Ranking 5 shapes of H₅⁴⁺

Shape I: Sites 1–5 are fixed in the xy plane at (0,1), (1,0), (2,1), (4,1) and (6,1), with x in units of 0.45 and y in units of 0.45√3.
Shape II: Sites 1–5 are fixed at (0,1,1), (1,1,0), (2,0,2), (2,1,1) and (3,2,1), in units of 0.9/√2.
Shape III: Sites 1–5 are fixed at (0,0,1), (1,1,0), (1,3,2), (2,2,1) and (3,1,2), in units of 0.9/√3.
Shape IV: Sites 1–5 are fixed at (0,0,1), (1,1,0), (1,3,2), (2,2,1) and (3,3,2), in units of 0.9/√3.
Shape V: Sites 1–5 are fixed at (0,0,1), (1,1,0), (2,2,1), (3,3,2) and (4,2,3), in units of 0.9/√3.
Each site holds a proton. An electron in ℝ³ has H = −½Δ − Σ Zᵢ/rᵢ in atomic units, Zᵢ being the 5 charges and rᵢ its distances to them. How do I, II, III, IV and V rank by the ground energy E, and by E + U with the nuclear repulsion U?

Bounds are rounded outwards (lower ones down, upper ones up). Differences and the percentage come from the printed bounds.

First, each one's point group, its repulsion, and the upper bound from an atomic orbital exp(−Zᵢrᵢ) on the best site:
I (Cs): U = 5/0.9 + 1/√2.43 + 2/1.8 + 1/√5.67 + 1/2.7 is in [8.0984, 8.0985]. Site 3 feels the potential 3/0.9 + 1/1.8 ≈ 3.89, and gives E ≤ −3.29.
II (C₁): U = 4/0.9 + 1/√1.62 + 4/√2.43 + 1/√4.05 is in [8.2930, 8.2931]. Site 4 feels the potential 3/0.9 + 1/1.27 ≈ 4.12, and gives E ≤ −3.43.
III (Cs): U = 4/0.9 + 4/√2.16 + 2/√2.97 is in [8.3266, 8.3267]. Site 4 feels the potential 3/0.9 + 1/1.47 ≈ 4.01, and gives E ≤ −3.37.
IV (C₁): U = 4/0.9 + 1/√1.08 + 2/√2.16 + 1/√2.97 + 1/1.8 + 1/√5.13 is in [8.3448, 8.3449]. Site 4 is as in III.
V (C₂): U = 4/0.9 + 2/√2.16 + 1/1.8 + 2/√5.13 + 1/√6.48 is in [7.6366, 7.6367]. Site 3 feels the potential 2/0.9 + 2/1.47 ≈ 3.58, and gives E ≤ −3.20.

By Lieb's monotonicity theorem, E can't fall if none of the 10 distances shrinks. No matching of equal nuclei does that for any two of I, II, III, IV and V.

Write E = −k²/2. Relative to −½Δ + k²/2, each k/rᵢ has the eigenvalue 1/n on the nth shell of Sturmians (hydrogen orbitals with exponent k) about its site. Raising these to 1/(N+1) past shell N can only strengthen the attraction, and dropping them only weaken it, so finite matrices enclose E (Birman–Schwinger). The table has these enclosures, and how many of the 10 pairs they order.
N | I | II | III | IV | V | by E | by E+U | time
2 | [−4.29, −3.20] | [−4.33, −3.42] | [−4.34, −3.46] | [−4.34, −3.39] | [−4.08, −2.98] | 0 | 0 | 0.1 s
4 | [−4.04, −3.89] | [−4.196, −4.138] | [−4.208, −4.151] | [−4.169, −4.091] | [−3.84, −3.72] | 7 | 6 | 0.2 s
6 | [−4.018, −3.985] | [−4.185, −4.169] | [−4.197, −4.180] | [−4.156, −4.136] | [−3.818, −3.790] | 9 | 9 | 0.5 s
9 | [−4.0114, −4.0034] | [−4.1813, −4.1758] | [−4.1929, −4.1874] | [−4.1514, −4.1455] | [−3.8125, −3.8048] | 10 | 10 | 3.8 s

With the best bounds above, the differences in E are II − III in [0.006, 0.018], IV − II in [0.024, 0.036], I − IV in [0.134, 0.148] and V − I in [0.190, 0.207]. So III < II < IV < I < V. The widest enclosure is 2.1% of the least difference between III and V, 0.3749. Despite a smaller U, II binds the electron better than IV and III binds the electron better than IV. The single orbitals wrongly put II below III. The differences in E + U are I − V in [0.255, 0.271], II − I in [0.016, 0.031], III − II in [0.016, 0.028] and IV − III in [0.054, 0.066]. So V < I < II < III < IV.